Casimir bounds for spins 3/2 and 5/2 on a tetrahedron with a dangling site

Sites 1, 2, 3, 5 have spin s = 5/2; site 4 has spin s = 3/2. H = Σ J Sᵢ·Sⱼ over 7 bonds:
J = 2 on 1–2, 1–3, 2–3
J = 1 on 4–5
J = −1 on 1–4, 2–4, 3–4
Bound E₀, the lowest of its 5184 energies, by splitting H into solvable pieces.

Bounds are rounded outwards (lower ones down, upper ones up). Gaps come from the printed bounds.

If H is a sum of pieces, E₀ is at least the sum of their lowest eigenvalues. S(A) sums the spins on the sites A, so S(A)² = Σ s(s+1) + 2Σ Sᵢ·Sⱼ. Two such spins of sizes a and b, coupled to c (written a ⊗ b → c), have S(A)·S(B) = [c(c+1) − a(a+1) − b(b+1)]/2. Images are under the 6 symmetries generated by (2 3) and (1 2).

Minimizing each bond, E₀ ≥ −3×2×(5/2)×(5/2 + 1) − 3×(3/2)×(5/2) − (3/2)×(5/2 + 1) = −69. That would need S₁·S(2,3) = −2×8.75 = −17.5, below its minimum −15.

A star is a site with some of its neighbours. A linear program shares the couplings among stars:
  S₁·S(2,3) ≥ −(5/2)×(5 + 1) = −15; likewise S₂·S(1,3) and S₃·S(1,2)
  −S₁·S₄ ≥ −(5/2)×(3/2) = −3.75; likewise S₂·S₄ and S₃·S₄
  S₄·S₅ ≥ −(3/2)×(5/2 + 1) = −5.25
Pairs in several pieces get their full J: 2×1 = 2 on 1–2 (and pairs equivalent by symmetry). So E₀ ≥ −3×15 − 3×3.75 − 5.25 = −61.5. No weights do better: ⟨Sᵢ·Sⱼ⟩ = −7.5 on 1–2, 1–3, 2–3; 3.75 on 1–4, 2–4, 3–4; −5.25 on 4–5 obeys all such inequalities at this energy. But it makes S(1,2,3)² = 26.25 + 2×(−3×7.5) = −18.75, below its minimum 0.75.

Adding triangles and tetrahedra:
  S(1,2,3)² ≥ (1/2)×(3/2) = 0.75
  −S₁·S₄ ≥ −(5/2)×(3/2) = −3.75; likewise S₂·S₄ and S₃·S₄
  S₄·S₅ ≥ −(3/2)×(5/2 + 1) = −5.25
Subtract the squares' s(s+1) terms, 3×8.75 = 26.25. So E₀ ≥ 0.75 − 3×3.75 − 5.25 − 26.25 = −42. Bicliques such as S(1,2)·S(3,4) gain nothing.

S(A)², S(B)² and S(A)·S(B) commute, so mixed pieces are solvable too, bonded or not:
  −S₄·S(1,2,3) + 0.5 S(1,2,3)² is least at 3/2 ⊗ 3/2 → 3: −2.25 + 0.5×3.75 = −0.375
  0.5 S(1,2,3)² ≥ 0.5×(1/2)×(3/2) = 0.375
  S₄·S₅ ≥ −(3/2)×(5/2 + 1) = −5.25
Pairs in several pieces get their full J: 2×1 = 2 on 1–2. Subtract the squares' s(s+1) terms, 3×8.75 = 26.25. So E₀ ≥ −0.375 + 0.375 − 5.25 − 26.25 = −31.5.

Any state's mean energy bounds E₀ from above. A collinear state with 2, 3, 4 down frustrates 1–4, 2–3 and gives −2×12.5 − 3×3.75 + 3.75 + 12.5 = −20. In a coupled state Sᵢ acts as gᵢS(A) (projection theorem), with g = 1 at first. Joining A to B adds the energy K times the product S(A)·S(B), where K = Σ J gᵢgⱼ over the bonds between them:
  S₂ with S₃, 5/2 ⊗ 5/2 → 2: product (6 − 8.75 − 8.75)/2 = −5.75, K = 2, energy −11.5; g scales by 1/2 and 1/2.
  S₁ with S(2,3), 5/2 ⊗ 2 → 1/2: product (0.75 − 8.75 − 6)/2 = −7, K = 2×2×(1/2) = 2, energy −14; g scales by (8.75 − 7)/0.75 = 7/3 and −4/3.
  S(1,2,3) with S₄, 1/2 ⊗ 3/2 → 2: product (6 − 0.75 − 3.75)/2 = 0.75, K = −1×(7/3) − 2×1×(−2/3) = −1, energy −0.75; g scales by (0.75 + 0.75)/6 = 1/4 and 3/4.
  S(1,2,3,4) with S₅, 2 ⊗ 5/2 → 1/2: product (0.75 − 6 − 8.75)/2 = −7, K = 1×(3/4) = 0.75, energy −5.25.
So E₀ ≤ −11.5 − 14 − 0.75 − 5.25 = −31.5, with S = 1/2.

method | certified E₀ | relative gap to −31.500
7 bonds | ≥ −69.000 | 119%
+ 23 stars | ≥ −61.500 | 95.2%
+ 5 triangles and tetrahedra | ≥ −42.000 | 33%
+ 3 bicliques | ≥ −42.000 | 33%
3 pieces as above | ≥ −31.500 | 0
SDP, ⟨O†O⟩ ≥ 0 for O linear in the spins (4 moments, <0.1 s) | ≥ −32.916 | 4.5%
SDP, O quadratic (20 moments, <0.1 s) | ≥ −31.563 | 0.20%
collinear | ≤ −20.000 | 37%
coupled | ≤ −31.500 | 0

The bounds meet: E₀ = −31.5 exactly, and the coupled state minimizes every piece of the last split at once.